Is the CCSD density matrix that of any state? 1,2,4-triazine (C₃H₃N₃) with C3–H3 at 1.8 Å, (6e, 6o)

The model geometry is planar Cs, with these bond lengths in Å: C1–C2 1.40; C1–N3 1.32; C2–N1 1.32; N1–N2 1.30; C3–N2 1.32; C3–N3 1.33; C1–H1 1.08; C2–H2 1.08; C3–H3 1.08. Angles: N3–C1–C2 120°, N1–C2–C1 121°, C3–N3–C1 115°, H1–C1–C2 123°, H2–C2–C1 123°, H3–C3–N3 117°. From there C3–H3 is set to 1.8 Å, the pieces moving rigidly. H is the Coulomb Hamiltonian of 6 electrons in the 6 natural orbitals of a ¹A′ CASSCF/6-31G solution, with 18 inner orbitals (16 a′, 2 a″) kept full. This finite model is defined by its integrals in double precision, and its lower bounds say nothing about the continuum.

Orbitals (Cs labels; main atomic weights):
1 (a′): σ(C3–N3); N3 2p 53%, C3 2p 25%
2 (a″): π(C3–N3); N3 2p 48%, C3 2p 35%
3 (a′): σ(C3–H3); H3 1s 47%, C3 2p 37%
4 (a′): σ*(C3–H3); H3 1s 53%, C3 2p 28%
5 (a″): π*(C3–N3); N3 2p 41%, C3 2p 41%
6 (a′): σ*(C3–N3); C3 2p 33%, N3 2p 29%, C3 2s 19%

The determinant Φ with occupations |222000⟩ lies at −278.3485 hartree. E is H's lowest singlet eigenvalue, in millihartree (mEh) from there, and −E will be called the correlation energy. Which positivity conditions do the CCSD moments break, and does that take the CCSD energy below E?

Energy bounds are rounded outwards (lower ones down, upper ones up), and the Hartree–Fock, MP2, CCSD and CCSD(T) energies towards E. The bounds' gaps, and the percentages that follow, come from the printed numbers.

⟨H⟩ is linear in the one- and two-electron density matrices (the moments), so its minimum under conditions that every state obeys is a lower bound, here certified in interval arithmetic. The minimizing moments are called the optimum. With annihilators a, occupations n = a†a and their total N, ⟨B†B⟩ ≥ 0 for any linear combination B of monomials aa (D), a†a† (Q) or a†a (G). For aaa (T1) or a†aa (T2), the three-electron terms cancel in ⟨B†B + BB†⟩ ≥ 0. The moments are spin-invariant, and obey the sum rules ⟨X(N − 6)⟩ = ⟨XS_z⟩ = 0 for X = 1 or a†a.

Full CI (95 ¹A′ functions) gives a state Ψ with the leading weights |222000⟩ 0.899, |220200⟩ 0.067, |202020⟩ 0.014, |112011⟩ 0.0088, |022002⟩ 0.0041, |211110⟩ 0.0026. Ψ proves E ≤ −103.611 and is numerically exact, so a lower bound's gap to that is its own slack. MP2, CCSD (iterated from the CISD amplitudes) and CCSD(T) are floating-point values for the same H, on the restricted Hartree–Fock solution that Φ relaxes to. Its HOMO–LUMO gap is 0.61 hartree. In mEh from Φ, it lies at −0.060, MP2 at −72.119, CCSD at −103.133 and CCSD(T) at −103.395.

The CCSD moments are symmetrized matrix elements between its left (Λ) and right states. They obey the sum rules and give its energy, but since the two states differ, squares need not be positive. Like the optima, they are uncertified. In this selection, n with no arrow counts both spins, and S is an orbital's spin.
rounded mean of | Ψ | CCSD | DQG+T1+T2 | DQG
n₁ | 1.979 | 1.979 | 1.978 | 1.977
n₂ | 1.956 | 1.956 | 1.956 | 1.948
n₃ | 1.858 | 1.859 | 1.858 | 1.855
n₄ | 0.142 | 0.141 | 0.142 | 0.146
n₅ | 0.044 | 0.044 | 0.044 | 0.052
n₆ | 0.021 | 0.021 | 0.022 | 0.023
a†₄↑a†₄↓a₃↓a₃↑ | −0.252 | −0.252 | −0.252 | −0.255
a†₅↑a†₅↓a₂↓a₂↑ | −0.122 | −0.121 | −0.122 | −0.130
a†₆↑a†₆↓a₁↓a₁↑ | −0.068 | −0.068 | −0.069 | −0.072
S₂·S₅ | −0.006 | −0.006 | −0.006 | −0.006
S₁·S₆ | −0.006 | −0.006 | −0.006 | −0.007

An eigenvalue is the least value of a condition's mean square over B with coefficients of norm 1. For the CCSD moments:
condition | eigenvalue | its operator B
D | −0.00015 | 0.70 a₅↓a₅↑ − 0.63 a₄↓a₄↑ − 0.19 a₆↓a₄↑ + 0.19 a₆↑a₄↓ − 0.17 a₃↓a₃↑ + …
Q | −0.00017 | 0.67 a†₂↑a†₂↓ − 0.58 a†₃↑a†₃↓ + 0.30 a†₁↑a†₃↓ − 0.30 a†₁↓a†₃↑ − 0.16 a†₄↑a†₄↓ + …
G | −0.00031 | 0.53 a†₂↑a₅↑ − 0.53 a†₂↓a₅↓ + 0.42 a†₃↑a₄↑ − 0.42 a†₃↓a₄↓ − 0.13 a†₁↑a₆↑ + …
T1 | above −10⁻⁵ | –
T2 | −0.00044 | 0.52 n₄↓a₃↑ + 0.49 n₄↑a₃↑ − 0.35 n₃↓a₃↑ − 0.35 a†₃↓a₄↓a₄↑ + 0.17 n₆↑a₃↑ + …

CCSD violates D, for example on orbitals 3 [σ(C3–H3)], 4 [σ*(C3–H3)] and 6 [σ*(C3–N3)]. Take B₁ = a₃↓a₃↑, B₂ = a₄↓a₄↑ and B₃ = a₆↓a₄↑.
rounded mean of | Ψ | CCSD
B₁†B₁ = n₃↑n₃↓ | 0.92689 | 0.92740
B₂†B₂ = n₄↑n₄↓ | 0.06897 | 0.06841
B₃†B₃ = n₄↑n₆↓ | 0.00123 | 0.00046
B₁†B₂ = a†₃↑a†₃↓a₄↓a₄↑ | −0.25245 | −0.25171
B₁†B₃ = a†₃↑a†₃↓a₆↓a₄↑ | −0.00544 | −0.00599
B₂†B₃ = n₄↑a†₄↓a₆↓ | 0.00119 | 0.00136
For B = 3B₁ + 11B₂ + 6B₃, the last column gives ⟨B†B⟩ = 9×0.92740 + 121×0.06841 + 36×0.00046 − 66×0.25171 − 36×0.00599 + 132×0.00136 = −0.00821, against 0.03120 in Ψ.

CCSD violates Q, for example on orbitals 1 [σ(C3–N3)], 2 [π(C3–N3)] and 5 [π*(C3–N3)]. Take B₁ = a†₅↑a†₅↓, B₂ = a†₂↑a†₂↓ and B₃ = a†₁↑a†₁↓.
rounded mean of | Ψ | CCSD
B₁†B₁ = (1−n₅↑)(1−n₅↓) = 1 − n₅↑ − n₅↓ + n₅↑n₅↓ | 0.97143 | 0.97162
B₂†B₂ = (1−n₂↑)(1−n₂↓) = 1 − n₂↑ − n₂↓ + n₂↑n₂↓ | 0.01551 | 0.01524
B₃†B₃ = (1−n₁↑)(1−n₁↓) = 1 − n₁↑ − n₁↓ + n₁↑n₁↓ | 0.00521 | 0.00501
B₁†B₂ = a₅↓a₅↑a†₂↑a†₂↓ = a†₂↑a†₂↓a₅↓a₅↑ | −0.12155 | −0.12127
B₁†B₃ = a₅↓a₅↑a†₁↑a†₁↓ = a†₁↑a†₁↓a₅↓a₅↑ | −0.01222 | −0.01214
B₂†B₃ = a₂↓a₂↑a†₁↑a†₁↓ = a†₁↑a†₁↓a₂↓a₂↑ | 0.00241 | 0.00243
For B = B₁ + 8B₂ − B₃, the last column gives ⟨B†B⟩ = 0.97162 + 64×0.01524 + 0.00501 − 16×0.12127 + 2×0.01214 − 16×0.00243 = −0.00293, against 0.01036 in Ψ.

CCSD violates G, for example on orbitals 2 [π(C3–N3)], 3 [σ(C3–H3)], 4 [σ*(C3–H3)], 5 [π*(C3–N3)] and 6 [σ*(C3–N3)]. Take B₁ = a†₅↑a₃↓, B₂ = a†₂↑a₆↓ and B₃ = a†₂↑a₄↓.
rounded mean of | Ψ | CCSD
B₁†B₁ = n₃↓(1−n₅↑) = n₃↓ − n₃↓n₅↑ | 0.909164 | 0.908420
B₂†B₂ = (1−n₂↑)n₆↓ = n₆↓ − n₂↑n₆↓ | 0.003657 | 0.003337
B₃†B₃ = (1−n₂↑)n₄↓ = n₄↓ − n₂↑n₄↓ | 0.002279 | 0.000762
B₁†B₂ = a†₃↓a₅↑a†₂↑a₆↓ = −a†₂↑a†₃↓a₆↓a₅↑ | −0.010678 | −0.010165
B₁†B₃ = a†₃↓a₅↑a†₂↑a₄↓ = a†₂↑a†₃↓a₅↑a₄↓ | −0.024005 | −0.023743
B₂†B₃ = (1 − n₂↑)a†₆↓a₄↓ | −0.000427 | −0.000451
For B = B₁ + 7B₂ + 32B₃, the last column gives ⟨B†B⟩ = 0.908420 + 49×0.003337 + 1024×0.000762 − 14×0.010165 − 64×0.023743 − 448×0.000451 = −0.011689, against 1.544945 in Ψ.

The lower bounds L are:
conditions | L | gap over −E | seconds
DQ | −338.599 | 227% | 0.09
DQG | −108.439 | 4.7% | 0.2
DQG+T1 | −104.845 | 1.2% | 0.3
DQG+T1+T2 | −103.836 | 0.22% | 1.1
Each comes with an identity ⟨H⟩ − L = a sum of squares, which holds for any moments that obey the sum rules. Split by condition, the certificates found give, in mEh:
certificate | moments | D | Q | G | T1 | T2 | rounding | ⟨H⟩ − L
DQ | Ψ | 131.251 | 103.735 | – | – | – | 0.002 | 234.988
DQ | CCSD | 131.608 | 103.858 | – | – | – | 0.000 | 235.466
DQG | Ψ | 0.588 | 0.475 | 3.763 | – | – | 0.002 | 4.828
DQG | CCSD | 0.519 | 0.451 | 4.337 | – | – | −0.001 | 5.306
DQG+T1 | Ψ | 0.120 | 0.047 | 0.791 | 0.275 | – | 0.001 | 1.234
DQG+T1 | CCSD | 0.005 | −0.004 | 1.393 | 0.319 | – | −0.001 | 1.712
DQG+T1+T2 | Ψ | 0.006 | 0.005 | 0.119 | 0.005 | 0.089 | 0.001 | 0.225
DQG+T1+T2 | CCSD | 0.006 | 0.004 | 0.365 | 0.013 | 0.315 | 0.000 | 0.703

CCSD is at least 0.478 mEh above E (about 0.46% of −E), although no state has its moments. CCSD(T) is at least 0.216 mEh above E (about 0.21% of −E). MP2 is at least 31.492 mEh above E (about 30% of −E).